A renormalized lower bound for the spin-½ Ising chain with a field along z

Each site n ∈ ℤ has a spin Sₙ of length ½ (ħ = 1), and

H = Σₙ [SˣₙSˣₙ₊₁ − 0.75 Sᶻₙ].

Bound the ground-state energy per site, e, by consistent marginals that a matrix-product tensor compresses.

Bounds are rounded outwards (lower ones down, upper ones up). Gaps come from the printed numbers.

Take the matrix-product state with A(↑) = [[5, 0], [0, −2]] and A(↓) = [[0, 2], [−2, 0]]. On the entries 11, 12, 22 of a symmetric M, its transfer map M → ΣAMAᵀ is [[25, 0, 4], [0, −14, 0], [4, 0, 4]], with leading eigenvalue (29 + √505)/2 ≈ 25.74. Contracting with the fixed point [[0.845, 0], [0, 0.155]] (shown rounded) on both sides gives ⟨SˣₙSˣₙ₊₁⟩ = −0.08416 and ⟨Sᶻₙ⟩ = 0.44467, so e ≤ −0.4176. Bond dimension χ = 16 gives e ≤ −0.417981. The best product state found has −0.390625, which puts the correlation energy at about 0.027356. Gaps to −0.417981, in brackets below, are fractions of that.

Minimizing the energy over density matrices of a window whose left and right marginals agree gives e ≥ −0.451 on 2 sites (121%), −0.429 on 3 (40%), −0.42251 on 4 (17%), −0.4201 on 5 (7.7%), −0.4191 on 6 (4.1%), −0.41854 on 7 (2.0%) and −0.41829 on 8 (1.1%), the last in 7 s.

Beyond six sites, keep only ω = (1⊗W⊗1)ρ(1⊗W⊗1)ᵀ, of side 4χ², where W sends the inner spins to the product of their matrices: ↑↑ → [[25, 0], [0, 4]], ↑↓ → [[0, 10], [4, 0]], ↓↑ → [[0, −4], [−10, 0]], ↓↓ → [[−4, 0], [0, −4]], and so on. If R and L multiply in one more spin's matrix on the right and on the left, the next length's ω′ ⪰ 0 has tr_right ω′ = (1⊗R)ω(1⊗R)ᵀ and tr_left ω′ = (L⊗1)ω(L⊗1)ᵀ. The state is also averaged over the rotation by π about z, which the six-site ρ must respect. The true state meets all these conditions whatever the tensor, so each entry below is a lower bound on e. A column ends when it stalls, closes the gap or grows costly.

sites | side of ρ | the tensor above | a χ = 3 tensor with energy −0.417977 | a χ = 4 tensor with energy −0.417981
8 | 256 | −0.41829 (1.1%), 0.09 s | −0.41829 (1.1%), 0.3 s | −0.41829 (1.1%), 2 s
12 | 4096 | −0.418025 (0.16%), 0.1 s | −0.418014 (0.12%), 0.9 s | −0.418014 (0.12%), 7 s
16 | 65536 | −0.418004 (0.084%), 0.2 s | −0.417986 (0.018%), 2 s | −0.417986 (0.018%), 14 s
24 | 2²⁴ | −0.418002 (0.077%), 0.4 s | −0.417982 (0.0037%), 4 s | −0.417982 (0.0037%), 30 s
32 | 2³² | −0.418002 (0.077%), 0.6 s | not run | not run

Compression leaves a gap of 0.000001 at best in this table, 309 times smaller than the 0.000309 of eight full sites. A random χ = 2 tensor gives −0.418031 (0.18%) on 12 sites. Altogether −0.417982 ≤ e ≤ −0.417981. The lower bound comes from the table's entry for 24 sites and χ = 4, and the upper from the state with χ = 16, by separate certificates that are not printed.

uncertified mean | optimum on 24 sites, χ = 4 | a trial state of large χ
SˣₙSˣₙ₊₁ | −0.0890 | −0.0890
Sᶻₙ | 0.4387 | 0.4387